# Decoupling the two spins with squares of Cholesky vectors: one Cl–O σ bond and two lone pairs of the molecule CH₃ClFNO (SMILES FNCOCl) with its C–O–Cl angle at 125°

The molecule CH₃ClFNO (SMILES FNCOCl), with its C–O–Cl angle set to 125°. Bond lengths in Å: O–Cl 1.72. We keep 6 electrons in 4 delocalized RHF/6-31G* orbitals, named by their main parts, and freeze the other 44. Filled in the mean field: 1 = σ(O–Cl), 2 = p(O) + p(Cl), 3 = p(O) − p(Cl). Empty: 4 = σ*(O–Cl). The exchange integrals (pq|pq) listed below are rounded up, to keep the repulsion positive.

H = Σ h_pq E_pq + ½ Σ (pq|rs) (E_pq E_rs − δ_qr E_ps), where E_pq = a†_p↑ a_q↑ + a†_p↓ a_q↓. It is defined by these rounded integrals, in millihartree, with h_pq = h_qp and (pq|rs) = (qp|rs) = (rs|pq). Any others are zero.
h11 = −3343, h22 = −2896, h33 = −2445, h44 = −2600, h12 = 1, h14 = −288, h23 = −234, h24 = −1, h34 = −1
(11|11) = 658, (11|22) = 530, (11|33) = 429, (11|44) = 572, (22|22) = 571, (22|33) = 416, (22|44) = 491, (33|33) = 457, (33|44) = 435, (44|44) = 549
(12|12) = 36, (13|13) = 13, (14|14) = 171, (23|23) = 141, (24|24) = 23, (34|34) = 22
(11|14) = 87, (11|23) = 68, (22|14) = 122, (22|23) = 131, (22|24) = 1, (33|14) = −18, (33|23) = −31, (44|14) = 62, (44|23) = 43
(12|13) = 2, (12|24) = 12, (12|34) = 22, (13|23) = −1, (13|24) = 15, (13|34) = −5, (14|23) = 124, (14|24) = 1, (24|34) = 1

Proved bounds are rounded outwards, and the gaps between them come from the printed numbers. Means, estimates and other approximate numbers below are rounded one at a time, so a list of them can miss its exact total in the last digit, and one that shows as zero may just be small. The bounds and gains that are used to compare choices come from unrounded coefficients, so a proof with rounded ones can differ from them. Choices that are combined are tuned again together, so their gains do not simply add.

The aim is to bound the lowest energy E of 6 electrons from below. Every level has a state with three electrons of each spin. One spin then has 4 states, against 16 for both together. So the plan is to pay for the repulsion between opposite spins with squares, and to solve what is left for each spin exactly.

## A trial state

H is small enough to diagonalize numerically, so we use the ground state and its energy to choose a short trial state, allowing up to seven configurations and 26 determinants in all. For an upper bound, mix these configurations, where |2220⟩ means a†_1↑ a†_1↓ a†_2↑ a†_2↓ a†_3↑ a†_3↓ acting on the vacuum, and so on:
φ1 = |2220⟩
φ2 = |0222⟩
φ3 = |2202⟩
The determinant |2220⟩ has the energy −2·3343 − 2·2896 − 2·2445 + 658 + 571 + 457 + 4·530 + 4·429 + 4·416 − 2·36 − 2·13 − 2·141 = −10562. By the Slater–Condon rules, the lower triangle of ⟨φi|H + 10562|φj⟩ is
φ1: 0
φ2: 171, 1253
φ3: 22, 13, 574
Take ψ = 50 φ1 − 7 φ2 − 2 φ3. Then ⟨ψ|H + 10562|ψ⟩ = −60043 and ⟨ψ|ψ⟩ = 2553, so E ≤ −10562 − 60043/2553 ≤ −10585.5.

## The repulsion between the spins

For one spin, let δn1 be the occupation of orbital 1 less its value in φ1, let T12 = a†_1 a_2 + a†_2 a_1, and so on, and let X_pq be δn_p for p = q and T_pq for p < q. Then
H = −4436 + H↑ + H↓ + C, with C = Σ (pq|rs) X_pq↑ X_rs↓.
Here H↑ has all the terms that act only on up electrons, along with the mean field of the down electrons in φ1, and likewise H↓. Eliminate δn4, since the δn add up to zero, and factorize C by Cholesky's method, each time taking the largest remaining diagonal element among the T that excite φ1. With the vectors rounded, and their weights lowered to keep the rest positive,
C = 169 L1↑ L1↓ + 22 L2↑ L2↓ + 21 L3↑ L3↓ + C′
L1 = T14 + 0.15 δn1 + 0.35 δn2 − 0.47 δn3 + 0.73 T23 + 0.01 T24
L2 = T24 − 0.01 δn1 + 0.02 δn2 + 0.03 δn3 + 0.52 T12 + 0.65 T13 − 0.03 T14 − 0.05 T23 + 0.04 T34
L3 = T34 + 0.98 T12 − 0.25 T13 + 0.01 T24
Exact elimination shows that the matrix of C′ is positive too, so C′ is a sum of more such terms.

## The plain squares

The square (L↑ + L↓)² shows that L↑ L↓ ≥ −½ L↑² − ½ L↓². Using this for every term cancels the repulsion within each spin too, and leaves each spin the one-electron operator
F = −3171 − 548 δn1 − 247.5 δn2 − 157.5 δn3 + 13.5 δn4 + T12 + 16 T14 + 50.5 T23 + 0.5 T24 − T34
Its lowest eigenvalue, rounded down and checked in exact arithmetic, gives Onsager's bound, E ≥ −4436 − 2·3171.5 = −10779, which is about 193.5 below the upper bound. In φ1, each T_ia from a filled to an empty orbital has ⟨T_ia²⟩ = 1, so these squares have the mean Σ (ia|ia) = 171 + 23 + 22 = 216.

## Squares that nearly vanish

Let A be the anti-Hermitian partner of L, with a†_i a_a − a†_a a_i in place of each such T_ia, and no other terms. Then L + A annihilates φ1. For any w > 0 and any y,
w |L↑ + y A↑ + L↓/4w|² = ½ L↑ L↓ + w |L↑ + y A↑|² + L↓²/16w,
where |B|² = B†B, and the same square with the spins exchanged pays for the other half. The plain square has w = ¼ and y = 0. With y near 1, a larger w lowers φ1 less, but lowers the state that L excites more. Suppose that L has the weight K, and that the state excited by its first T lies Δ above φ1 in F. If nothing else mattered, the best values would be w = √(Δ² + K²)/4K and y = Δ/√(Δ² + K²), and would raise the bound by K + Δ − √(Δ² + K²).

That estimate takes each vector alone, and ignores all other states and terms. The last column is what each really adds to those above it, with every w and y tuned (computed, not proved).

| vector | K | Δ | estimated w | estimated gain | computed gain |
| --- | --- | --- | --- | --- | --- |
| L1 | 169 | 561.5 | 0.9 | 144.1 | 141.3 |
| L2 | 22 | 261 | 3.0 | 21.1 | 21.0 |
| L3 | 21 | 171 | 2.1 | 19.7 | 8.5 |

Treat L1, L2 and L3, and keep the plain squares for the rest. Each spin is then left with the matrix F − Σ K (w |L + y A|² + L²/16w − ½ L²). Rounding can spoil the best w and y, so for a proof we tune them three times, with different safety margins, and keep the best rounded set.
Tuning gives (w, y) = (0.75, 1) for L1, (w, y) = (0.54, 0.97) for L2 and (w, y) = (0.37, 0.74) for L3. With one spin's occupations written in a row, the diagonal elements of its matrix are then about
1110: −3086, 1101: −3061, 1011: −2986, 0111: −3051
Its lowest eigenvector has a weight of about 0.87 on the mean field, and its lowest eigenvalue is at least −3086.1. So E ≥ −4436 − 2·3086.1 = −10608.2.

The lower bound is at most 22.7 below the upper bound. Evaluating each nonnegative part in ψ shows where that slack lies.

| part | slack |
| --- | --- |
| the squares for L1 | 1.8 |
| the squares for L2 | 5.5 |
| the squares for L3 | 6.9 |
| the plain squares for the rest of C | 6.2 |
| each spin's matrix, above its lowest eigenvalue | 2.3 |

## Recentring

Each spin can now move away from the mean field without paying for the repulsion between the two spins' displacements. To make it pay, measure each X from a new centre x. Then
C = Σ (pq|rs) [(X↑ − x)_pq (X↓ − x)_rs + x_pq (X↑ + X↓ − x)_rs].
Treat the first term as before, with the same A, and give each spin its own linear term and half of the constant. The best centres are the means of the X in the lowest state, or mixture of states, that results.

In the present eigenvector, the largest means are about 0.13 for δn4, 0.29 for T24 and 0.61 for T34. A numerical search leads to the centres −0.01 for δn1, −0.02 for δn2, −0.07 for δn3, 0.1 for δn4, −0.02 for T12, −0.05 for T13, 0.01 for T14, −0.06 for T23, 0.03 for T24 and 0.03 for T34.
Tuning gives (w, y) = (0.8, 0.97) for L1, (w, y) = (0.69, 0.94) for L2 and (w, y) = (0.49, 0.87) for L3. With one spin's occupations written in a row, the diagonal elements of its matrix are then about
1110: −3084, 1101: −3068, 1011: −2984, 0111: −3072
Its lowest eigenvector has a weight of about 0.95 on the mean field, and its lowest eigenvalue is at least −3084.3. So E ≥ −4436 − 2·3084.3 = −10604.6.

The lower bound is at most 19.1 below the upper bound. Evaluating each nonnegative part in ψ shows where that slack lies.

| part | slack |
| --- | --- |
| the squares for L1 | 1.0 |
| the squares for L2 | 4.6 |
| the squares for L3 | 4.6 |
| the plain squares for the rest of C | 7.9 |
| each spin's matrix, above its lowest eigenvalue | 0.9 |
| rounding of the total and of the rows above | 0.1 |

## Result

So −10604.6 ≤ E ≤ −10585.5 is proved for this Hamiltonian. The window is 19.1 millihartree wide, against the 23.5 by which the upper bound lies below the mean-field determinant. Diagonalizing in floating point gives E ≈ −10585.9, which isn't part of the proof.

# The same method for one Cl–O σ bond and two lone pairs of the molecule CH₃ClFNO (SMILES FNCOCl) with its C–O–Cl angle at 145°

The molecule CH₃ClFNO (SMILES FNCOCl), with its C–O–Cl angle set to 145°. Bond lengths in Å: O–Cl 1.71. We keep 6 electrons in 4 delocalized RHF/6-31G* orbitals, named by their main parts, and freeze the other 44. Filled in the mean field: 1 = σ(O–Cl), 2 = p(O) + p(Cl), 3 = p(O) − p(Cl). Empty: 4 = σ*(O–Cl). The exchange integrals (pq|pq) listed below are rounded up, to keep the repulsion positive.

H = Σ h_pq E_pq + ½ Σ (pq|rs) (E_pq E_rs − δ_qr E_ps), where E_pq = a†_p↑ a_q↑ + a†_p↓ a_q↓. It is defined by these rounded integrals, in millihartree, with h_pq = h_qp and (pq|rs) = (qp|rs) = (rs|pq). Any others are zero.
h11 = −3272, h22 = −2840, h33 = −2453, h44 = −2565, h14 = −284, h23 = −261, h24 = −3, h34 = −2
(11|11) = 629, (11|22) = 516, (11|33) = 429, (11|44) = 557, (22|22) = 537, (22|33) = 433, (22|44) = 479, (33|33) = 451, (33|44) = 442, (44|44) = 548
(12|12) = 33, (13|13) = 13, (14|14) = 164, (23|23) = 159, (24|24) = 23, (34|34) = 23
(11|14) = 91, (11|23) = 81, (11|24) = 1, (22|14) = 102, (22|23) = 118, (22|24) = 1, (22|34) = 1, (33|13) = 1, (33|14) = −3, (33|23) = −15, (44|14) = 52, (44|23) = 38, (44|24) = 1
(12|13) = 4, (12|24) = 8, (12|34) = 22, (13|14) = −1, (13|23) = −1, (13|24) = 16, (13|34) = −3, (14|23) = 129, (14|24) = 1, (14|34) = 1, (23|24) = 1, (23|34) = 1

The aim is to bound the lowest energy E of 6 electrons from below. Every level has a state with three electrons of each spin. One spin then has 4 states, against 16 for both together.

## A trial state

H is small enough to diagonalize numerically, so we use the ground state and its energy to choose a short trial state, allowing up to seven configurations and 26 determinants in all. For an upper bound, mix these configurations, where |2220⟩ means a†_1↑ a†_1↓ a†_2↑ a†_2↓ a†_3↑ a†_3↓ acting on the vacuum, and so on:
φ1 = |2220⟩
φ2 = |0222⟩
φ3 = |2202⟩
The determinant |2220⟩ has the energy −2·3272 − 2·2840 − 2·2453 + 629 + 537 + 451 + 4·516 + 4·429 + 4·433 − 2·33 − 2·13 − 2·159 = −10411. By the Slater–Condon rules, the lower triangle of ⟨φi|H + 10411|φj⟩ is
φ1: 0
φ2: 164, 1237
φ3: 23, 13, 539
Take ψ = 50 φ1 − 6 φ2 − 2 φ3. Then ⟨ψ|H + 10411|ψ⟩ = −56000 and ⟨ψ|ψ⟩ = 2540, so E ≤ −10411 − 56000/2540 ≤ −10433.0.

## The repulsion between the spins

For one spin, let δn1 be the occupation of orbital 1 less its value in φ1, let T12 = a†_1 a_2 + a†_2 a_1, and so on, and let X_pq be δn_p for p = q and T_pq for p < q. Then
H = −4373 + H↑ + H↓ + C, with C = Σ (pq|rs) X_pq↑ X_rs↓.
Eliminate δn4, since the δn add up to zero, and factorize C by Cholesky's method, each time taking the largest remaining diagonal element among the T that excite φ1. With the vectors rounded, and their weights lowered to keep the rest positive,
C = 162 L1↑ L1↓ + 22 L2↑ L2↓ + 22 L3↑ L3↓ + C′
L1 = T14 + 0.24 δn1 + 0.3 δn2 − 0.34 δn3 − 0.01 T13 + 0.79 T23 + 0.01 T24 + 0.01 T34
L2 = T24 − 0.02 δn1 − 0.02 δn2 − 0.02 δn3 + 0.35 T12 + 0.7 T13 − 0.03 T14 − 0.01 T23
L3 = T34 − 0.02 δn1 + 0.02 δn2 + 0.02 δn3 + 0.96 T12 − 0.13 T13 − 0.03 T14 − 0.01 T23
Exact elimination shows that the matrix of C′ is positive too, so C′ is a sum of more such terms.

## The plain squares

The square (L↑ + L↓)² shows that L↑ L↓ ≥ −½ L↑² − ½ L↓². Using this for every term cancels the repulsion within each spin too, and leaves each spin the one-electron operator
F = −3124 − 543.5 δn1 − 244 δn2 − 150 δn3 + 12 δn4 + T13 + 22 T14 + 53.5 T23 − 0.5 T24
Its lowest eigenvalue, rounded down and checked in exact arithmetic, gives Onsager's bound, E ≥ −4373 − 2·3124.9 = −10622.8, which is about 189.8 below the upper bound. In φ1, each T_ia from a filled to an empty orbital has ⟨T_ia²⟩ = 1, so these squares have the mean Σ (ia|ia) = 164 + 23 + 23 = 210.

## Squares that nearly vanish

The last column is what each really adds to those above it, with every w and y tuned (computed, not proved).

| vector | K | Δ | estimated w | estimated gain | computed gain |
| --- | --- | --- | --- | --- | --- |
| L1 | 162 | 555.5 | 0.9 | 138.9 | 136.6 |
| L2 | 22 | 256 | 2.9 | 21.1 | 18.8 |
| L3 | 22 | 162 | 1.9 | 20.5 | 8.7 |

Treat L1, L2 and L3, and keep the plain squares for the rest.
Tuning gives (w, y) = (0.69, 1.01) for L1, (w, y) = (0.54, 0.94) for L2 and (w, y) = (0.37, 0.74) for L3. With one spin's occupations written in a row, the diagonal elements of its matrix are then about
1110: −3043, 1101: −3015, 1011: −2938, 0111: −2959
Its lowest eigenvector has a weight of about 0.89 on the mean field, and its lowest eigenvalue is at least −3042.8. So E ≥ −4373 − 2·3042.8 = −10458.6.

The lower bound is at most 25.6 below the upper bound.

| part | slack |
| --- | --- |
| the squares for L1 | 4.5 |
| the squares for L2 | 5.5 |
| the squares for L3 | 7.1 |
| the plain squares for the rest of C | 5.5 |
| each spin's matrix, above its lowest eigenvalue | 3.0 |

We also tried measuring each X in the squares from a new centre, found by a numerical search. A proof with the new centres raises the bound by only about 3.2, so keep the simpler one.

## Result

So −10458.6 ≤ E ≤ −10433.0 is proved for this Hamiltonian. The window is 25.6 millihartree wide, against the 22 by which the upper bound lies below the mean-field determinant. Diagonalizing in floating point gives E ≈ −10433.5, which isn't part of the proof.

# The same method for 4 electrons in 4 orbitals of Mg₄²⁺ as a regular tetrahedron with edges of 3.25 Å

Mg₄²⁺, as a regular tetrahedron with edges of 3.25 Å. We keep 4 electrons in 4 localized RHF/6-31G* orbitals, and freeze the other 42. Filled in the mean field: 1 = σ(Mg1–Mg2–Mg3), 2 = s(Mg1) − s(Mg2) + p(Mg3) + p(Mg4). Empty: 3 = p(Mg1), 4 = s(Mg1) + s(Mg2) − s(Mg3) − s(Mg4). The exchange integrals (pq|pq) listed below are rounded up, to keep the repulsion positive.

H = Σ h_pq E_pq + ½ Σ (pq|rs) (E_pq E_rs − δ_qr E_ps), where E_pq = a†_p↑ a_q↑ + a†_p↓ a_q↓. It is defined by these rounded integrals, in units of 5 millihartree, with h_pq = h_qp and (pq|rs) = (qp|rs) = (rs|pq). Any others are zero.
h11 = −252, h22 = −222, h33 = −179, h44 = −202, h13 = 3, h14 = 4, h23 = 6, h34 = −11
(11|11) = 55, (11|22) = 40, (11|33) = 33, (11|44) = 44, (22|22) = 43, (22|33) = 38, (22|44) = 41, (33|33) = 58, (33|44) = 35, (44|44) = 44
(12|12) = 6, (13|13) = 2, (14|14) = 7, (23|23) = 6, (24|24) = 6, (34|34) = 2
(11|13) = −2, (11|14) = −5, (11|23) = −3, (22|13) = −1, (22|14) = 3, (22|23) = −2, (33|12) = 6, (33|13) = 2, (33|14) = 4, (33|23) = 5, (33|24) = 7, (33|34) = 1, (44|13) = −1, (44|23) = −3
(12|13) = −1, (12|23) = −1, (12|24) = 4, (12|34) = −1, (13|14) = 1, (13|23) = 2, (13|24) = −1, (13|34) = 1, (14|23) = 1, (23|34) = 2, (24|34) = −1

The aim is to bound the lowest energy E of 4 electrons from below. Every level has a state with two electrons of each spin. One spin then has 6 states, against 36 for both together.

## A trial state

H is small enough to diagonalize numerically, so we use the ground state and its energy to choose a short trial state, allowing up to seven configurations and 26 determinants in all. For an upper bound, mix these configurations, where |20↑↓⟩ means a†_1↑ a†_1↓ a†_3↑ a†_4↓ acting on the vacuum, and so on:
φ1 = |2200⟩
φ2 = |2002⟩
φ3 = |0202⟩
φ4 = |2020⟩
φ5 = |20↑↓⟩ − |20↓↑⟩
φ6 = |2↑↓0⟩ − |2↓↑0⟩
φ7 = |↑↓20⟩ − |↓↑20⟩
The determinant |2200⟩ has the energy −2·252 − 2·222 + 55 + 43 + 4·40 − 2·6 = −702. By the Slater–Condon rules, the lower triangle of ⟨φi|H + 702|φj⟩ is
φ1: 0
φ2: 6, 55
φ3: 7, 6, 93
φ4: 6, 2, 0, 81
φ5: 0, −24, 0, −22, 108
φ6: −2, −2, 0, 12, 18, 68
φ7: −4, 0, 0, 20, −2, −8, 216
Take ψ = 50 φ1 − 6 φ2 − 3 φ3 − 5 φ4 − 3 φ5 + 3 φ6 + φ7. Then ⟨ψ|H + 702|ψ⟩ = −5094 and ⟨ψ|ψ⟩ = 2608, so E ≤ −702 − 5094/2608 ≤ −703.95.

## The repulsion between the spins

For one spin, let δn1 be the occupation of orbital 1 less its value in φ1, let T12 = a†_1 a_2 + a†_2 a_1, and so on, and let X_pq be δn_p for p = q and T_pq for p < q. Then
H = −178 + H↑ + H↓ + C, with C = Σ (pq|rs) X_pq↑ X_rs↓.
Eliminate δn4, since the δn add up to zero, and factorize C by Cholesky's method, each time taking the largest remaining diagonal element among the T that excite φ1. With the vectors rounded, and their weights lowered to keep the rest positive,
C = 6.9 L1↑ L1↓ + 5.9 L2↑ L2↓ + 5.8 L3↑ L3↓ + L4↑ L4↓ + C′
L1 = T14 − 0.71 δn1 + 0.43 δn2 + 0.57 δn3 + 0.14 T13 + 0.14 T23
L2 = T24 + 1.17 δn3 + 0.67 T12 − 0.17 T13 − 0.17 T34
L3 = T23 + 0.12 δn1 + 0.1 δn2 + 1.27 δn3 − 0.17 T12 + 0.32 T13 + 0.01 T14 + 0.34 T34
L4 = T13 − 0.49 δn1 − 0.55 δn2 + 1.15 δn3 − 0.01 T12 + 0.01 T14 + 0.01 T23 + 0.18 T34
Exact elimination shows that the matrix of C′ is positive too, so C′ is a sum of more such terms.

## The plain squares

The square (L↑ + L↓)² shows that L↑ L↓ ≥ −½ L↑² − ½ L↓². Using this for every term cancels the repulsion within each spin too, and leaves each spin the one-electron operator
F = −272.5 − 97 δn1 − 86.5 δn2 − 71 δn3 − 61.5 δn4 − T12 − 2.5 T13 − 4.5 T23 − T24 − 12 T34
Its lowest eigenvalue, rounded down and checked in exact arithmetic, gives Onsager's bound, E ≥ −178 − 2·274.69 = −727.38, which is about 23.43 below the upper bound. In φ1, each T_ia from a filled to an empty orbital has ⟨T_ia²⟩ = 1, so these squares have the mean Σ (ia|ia) = 2 + 7 + 6 + 6 = 21.

## Squares that nearly vanish

The last column is what each really adds to those above it, with every w and y tuned (computed, not proved).

| vector | K | Δ | estimated w | estimated gain | computed gain |
| --- | --- | --- | --- | --- | --- |
| L1 | 6.9 | 35.5 | 1.3 | 6.24 | 5.44 |
| L2 | 5.9 | 25 | 1.1 | 5.21 | 1.48 |
| L3 | 5.8 | 15.5 | 0.7 | 4.75 | 2.83 |
| L4 | 1 | 26 | 6.5 | 0.98 | 0.49 |

Treat L1, L2, L3 and L4, and keep the plain squares for the rest.
Tuning gives (w, y) = (0.69, 0.94) for L1, (w, y) = (0.27, 0.45) for L2, (w, y) = (0.28, 0.79) for L3 and (w, y) = (0.31, 1.18) for L4. With one spin's occupations written in a row, the diagonal elements of its matrix are then about
1100: −266.5, 1010: −258.2, 0110: −250.5, 1001: −249.1, 0101: −251.5, 0011: −245.6
Its lowest eigenvector has a weight of about 0.45 on the mean field, and its lowest eigenvalue is at least −269.57. So E ≥ −178 − 2·269.57 = −717.14.

The lower bound is at most 13.19 below the upper bound.

| part | slack |
| --- | --- |
| the squares for L1 | 0.71 |
| the squares for L2 | 2.63 |
| the squares for L3 | 2.53 |
| the squares for L4 | 0.53 |
| the plain squares for the rest of C | 0.82 |
| each spin's matrix, above its lowest eigenvalue | 5.97 |

## Recentring

Each spin can now move away from the mean field without paying for the repulsion between the two spins' displacements. To make it pay, measure each X from a new centre x.

In the present eigenvector, the largest means are about −0.54 for δn2, 0.83 for T23 and 0.54 for T24. A numerical search leads to the centres −0.01 for δn1, −0.18 for δn2, 0.11 for δn3, 0.08 for δn4, −0.08 for T12, −0.04 for T13, −0.04 for T14, 0.04 for T23, 0.01 for T24 and 0.19 for T34.
Tuning gives (w, y) = (0.71, 0.91) for L1, (w, y) = (0.41, 0.84) for L2, (w, y) = (0.35, 0.74) for L3 and (w, y) = (0.46, 0.95) for L4. With one spin's occupations written in a row, the diagonal elements of its matrix are then about
1100: −265.8, 1010: −255.1, 0110: −247.5, 1001: −253.4, 0101: −252.3, 0011: −247.6
Its lowest eigenvector has a weight of about 0.94 on the mean field, and its lowest eigenvalue is at least −265.83. So E ≥ −178 − 2·265.83 = −709.66.

The lower bound is at most 5.71 below the upper bound.

| part | slack |
| --- | --- |
| the squares for L1 | 0.78 |
| the squares for L2 | 1.09 |
| the squares for L3 | 2.05 |
| the squares for L4 | 0.46 |
| the plain squares for the rest of C | 0.92 |
| each spin's matrix, above its lowest eigenvalue | 0.41 |

## Result

So −709.66 ≤ E ≤ −703.95 is proved for this Hamiltonian. The window is 5.71 wide (about 29 millihartree), against the 1.95 by which the upper bound lies below the mean-field determinant. Diagonalizing in floating point gives E ≈ −704.33, which isn't part of the proof.

# The same method for 6 electrons in 5 orbitals of carbamic acid with its C–O4 bond stretched to 2.25 Å

Carbamic acid (CH₃NO₂, SMILES NC(=O)O, with its heavy atoms numbered from the left), with its C–O4 bond stretched from 1.35 to 2.25 Å. It lies in the xy plane. Bond lengths in Å: N–C 1.35; C–O3 1.20. We keep 6 electrons in 5 delocalized RHF/6-31G orbitals, named by their main parts, and freeze the other 26. Filled in the mean field: 1 = π(C–O3) + σ(C–O4), 2 = πz(C–O3), 3 = π(C–O3) − σ(C–O4). Empty: 4 = σ*(O3–C–O4), 5 = πz*(N–C–O3). The exchange integrals (pq|pq) listed below are rounded up, to keep the repulsion positive.

H = Σ h_pq E_pq + ½ Σ (pq|rs) (E_pq E_rs − δ_qr E_ps), where E_pq = a†_p↑ a_q↑ + a†_p↓ a_q↓. It is defined by these rounded integrals, in millihartree, with h_pq = h_qp and (pq|rs) = (qp|rs) = (rs|pq). Any others are zero.
h11 = −2778, h22 = −2876, h33 = −2148, h44 = −2096, h55 = −2142, h13 = −321, h14 = −63, h25 = −261, h34 = −324
(11|11) = 526, (11|22) = 517, (11|33) = 372, (11|44) = 433, (11|55) = 444, (22|22) = 631, (22|33) = 328, (22|44) = 383, (22|55) = 483, (33|33) = 470, (33|44) = 428, (33|55) = 314, (44|44) = 507, (44|55) = 430, (55|55) = 531
(12|12) = 24, (13|13) = 129, (14|14) = 111, (15|15) = 19, (23|23) = 10, (24|24) = 10, (25|25) = 131, (34|34) = 150, (35|35) = 8, (45|45) = 23
(11|13) = 97, (11|14) = 14, (11|25) = 59, (11|34) = 107, (22|13) = 139, (22|14) = 40, (22|25) = 118, (22|34) = 128, (33|13) = −43, (33|14) = 32, (33|25) = 15, (33|34) = −76, (44|13) = −38, (44|14) = −57, (44|25) = −35, (44|34) = 8, (55|13) = 38, (55|14) = −59, (55|25) = −30, (55|34) = 102
(12|15) = 3, (12|23) = 10, (12|24) = 4, (12|35) = 11, (12|45) = 15, (13|14) = 64, (13|25) = 84, (13|34) = 91, (14|25) = 87, (14|34) = −28, (15|23) = 10, (15|24) = 13, (15|35) = −3, (15|45) = −12, (23|24) = 8, (23|35) = 2, (24|35) = −1, (24|45) = −7, (25|34) = 25, (35|45) = 11

The aim is to bound the lowest energy E of 6 electrons from below. Every level has a state with three electrons of each spin. One spin then has 10 states, against 100 for both together.

## A trial state

H is small enough to diagonalize numerically, so we use the ground state and its energy to choose a short trial state, allowing up to seven configurations and 26 determinants in all. For an upper bound, mix these configurations, where |↑2↓20⟩ means a†_1↑ a†_2↑ a†_2↓ a†_3↓ a†_4↑ a†_4↓ acting on the vacuum, and so on:
φ1 = |22200⟩
φ2 = |22020⟩
φ3 = |↑↑2↓↓⟩ − |↑↓2↓↑⟩ − |↓↑2↑↓⟩ + |↓↓2↑↑⟩
φ4 = |20202⟩
φ5 = |02220⟩
φ6 = |↑2↓20⟩ − |↓2↑20⟩
φ7 = |↑22↓0⟩ − |↓22↑0⟩
The determinant |22200⟩ has the energy −2·2778 − 2·2876 − 2·2148 + 526 + 631 + 470 + 4·517 + 4·372 + 4·328 − 2·24 − 2·129 − 2·10 = −9435. By the Slater–Condon rules, the lower triangle of ⟨φi|H + 9435|φj⟩ is
φ1: 0
φ2: 150, 641
φ3: −322, 0, 4792
φ4: 131, 0, −318, 1034
φ5: 111, 129, −318, 0, 1019
φ6: 56, −8, 100, 0, −288, 1666
φ7: 0, −182, 356, 0, −142, 330, 1074
Take ψ = 50 φ1 − 10 φ2 + 3 φ3 − 5 φ4 − 4 φ5 − 2 φ6 − 2 φ7. Then ⟨ψ|H + 9435|ψ⟩ = −197178 and ⟨ψ|ψ⟩ = 2693, so E ≤ −9435 − 197178/2693 ≤ −9508.2.

## The repulsion between the spins

For one spin, let δn1 be the occupation of orbital 1 less its value in φ1, let T12 = a†_1 a_2 + a†_2 a_1, and so on, and let X_pq be δn_p for p = q and T_pq for p < q. Then
H = −4061 + H↑ + H↓ + C, with C = Σ (pq|rs) X_pq↑ X_rs↓.
Eliminate δn5, since the δn add up to zero, and factorize C by Cholesky's method, each time taking the largest remaining diagonal element among the T that excite φ1. Stop when that element is 2 millihartree or less. With the vectors rounded, and their weights lowered to keep the rest positive,
C = 147 L1↑ L1↓ + 125 L2↑ L2↓ + 40 L3↑ L3↓ + 18 L4↑ L4↓ + 7 L5↑ L5↓ + C′
L1 = T34 + 0.03 δn1 + 0.17 δn2 − 1.19 δn3 − 0.63 δn4 + 0.61 T13 − 0.19 T14 + 0.17 T25
L2 = T25 + 0.7 δn1 + 1.13 δn2 + 0.59 δn3 + 0.08 δn4 + 0.54 T13 + 0.72 T14
L3 = T14 + 0.27 δn1 + 0.05 δn2 + 0.11 δn3 − 0.56 δn4 + 0.79 T13 + 0.04 T25
L4 = T15 + 0.16 T12 + 0.53 T23 + 0.68 T24 − 0.16 T35 − 0.63 T45
L5 = T35 + 1.52 T12 − 0.02 T15 + 0.47 T23 + 0.13 T24 + 1.22 T45
Exact elimination shows that the matrix of C′ is positive too, so C′ is a sum of more such terms.

## The plain squares

The square (L↑ + L↓)² shows that L↑ L↓ ≥ −½ L↑² − ½ L↓². Using this for every term cancels the repulsion within each spin too, and leaves each spin the one-electron operator
F = −2901.5 − 352.5 δn1 − 327 δn2 − 191.5 δn3 − 8.5 δn4 − 16 δn5 + 48.5 T13 + 89 T14 + 80 T25 − 13.5 T34
Its lowest eigenvalue, rounded down and checked in exact arithmetic, gives Onsager's bound, E ≥ −4061 − 2·2942.6 = −9946.2, which is about 438.0 below the upper bound. In φ1, each T_ia from a filled to an empty orbital has ⟨T_ia²⟩ = 1, so these squares have the mean Σ (ia|ia) = 111 + 19 + 10 + 131 + 150 + 8 = 429.

## Squares that nearly vanish

The last column is what each really adds to those above it, with every w and y tuned (computed, not proved).

| vector | K | Δ | estimated w | estimated gain | computed gain |
| --- | --- | --- | --- | --- | --- |
| L1 | 147 | 183 | 0.4 | 95.3 | 91.2 |
| L2 | 125 | 311 | 0.7 | 100.8 | 141.8 |
| L3 | 40 | 344 | 2.2 | 37.7 | 25.7 |
| L4 | 18 | 336.5 | 4.7 | 17.5 | 22.1 |
| L5 | 7 | 175.5 | 6.3 | 6.9 | 8.6 |

Treat L1, L2, L3, L4 and L5, and keep the plain squares for the rest.
Tuning gives (w, y) = (0.32, 0.73) for L1, (w, y) = (0.35, 0.88) for L2, (w, y) = (0.35, 0.86) for L3, (w, y) = (0.85, 1.18) for L4 and (w, y) = (0.54, 1.4) for L5. With one spin's occupations written in a row, the lowest diagonal elements of its matrix are then about
11100: −2772, 11010: −2778, 10110: −2619, 01110: −2626, 11001: −2723, 10101: −2646, 10011: −2688, 01011: −2674
Its lowest eigenvector has a weight of about 0.38 on the mean field, and its lowest eigenvalue is at least −2797.9. So E ≥ −4061 − 2·2797.9 = −9656.8.

The lower bound is at most 148.6 below the upper bound.

| part | slack |
| --- | --- |
| the squares for L1 | 31.1 |
| the squares for L2 | 33.7 |
| the squares for L3 | 13.3 |
| the squares for L4 | 5.9 |
| the squares for L5 | 3.4 |
| the plain squares for the rest of C | 12.6 |
| each spin's matrix, above its lowest eigenvalue | 48.6 |

## Recentring

Each spin can now move away from the mean field without paying for the repulsion between the two spins' displacements. To make it pay, measure each X from a new centre x.

In the present eigenvector, the largest means are about −0.60 for δn3, 0.61 for δn4 and 0.94 for T34. A numerical search leads to the centres −0.02 for δn1, −0.03 for δn2, −0.14 for δn3, 0.16 for δn4, 0.03 for δn5, −0.09 for T13, 0.05 for T14, −0.01 for T25 and 0.06 for T34.
Tuning gives (w, y) = (0.36, 0.71) for L1, (w, y) = (0.46, 0.78) for L2, (w, y) = (0.45, 0.92) for L3, (w, y) = (0.89, 1.13) for L4 and (w, y) = (0.56, 0.98) for L5. With one spin's occupations written in a row, the lowest diagonal elements of its matrix are then about
11100: −2766, 11010: −2758, 10110: −2594, 01110: −2638, 11001: −2683, 10101: −2634, 10011: −2661, 01011: −2652
Its lowest eigenvector has a weight of about 0.96 on the mean field, and its lowest eigenvalue is at least −2769.5. So E ≥ −4061 − 2·2769.5 = −9600.

The lower bound is at most 91.8 below the upper bound.

| part | slack |
| --- | --- |
| the squares for L1 | 27.6 |
| the squares for L2 | 23.8 |
| the squares for L3 | 10.0 |
| the squares for L4 | 5.6 |
| the squares for L5 | 2.3 |
| the plain squares for the rest of C | 12.8 |
| each spin's matrix, above its lowest eigenvalue | 9.7 |

## Result

So −9600.0 ≤ E ≤ −9508.2 is proved for this Hamiltonian. The window is 91.8 millihartree wide, against the 73.2 by which the upper bound lies below the mean-field determinant. Diagonalizing in floating point gives E ≈ −9519.8, which isn't part of the proof.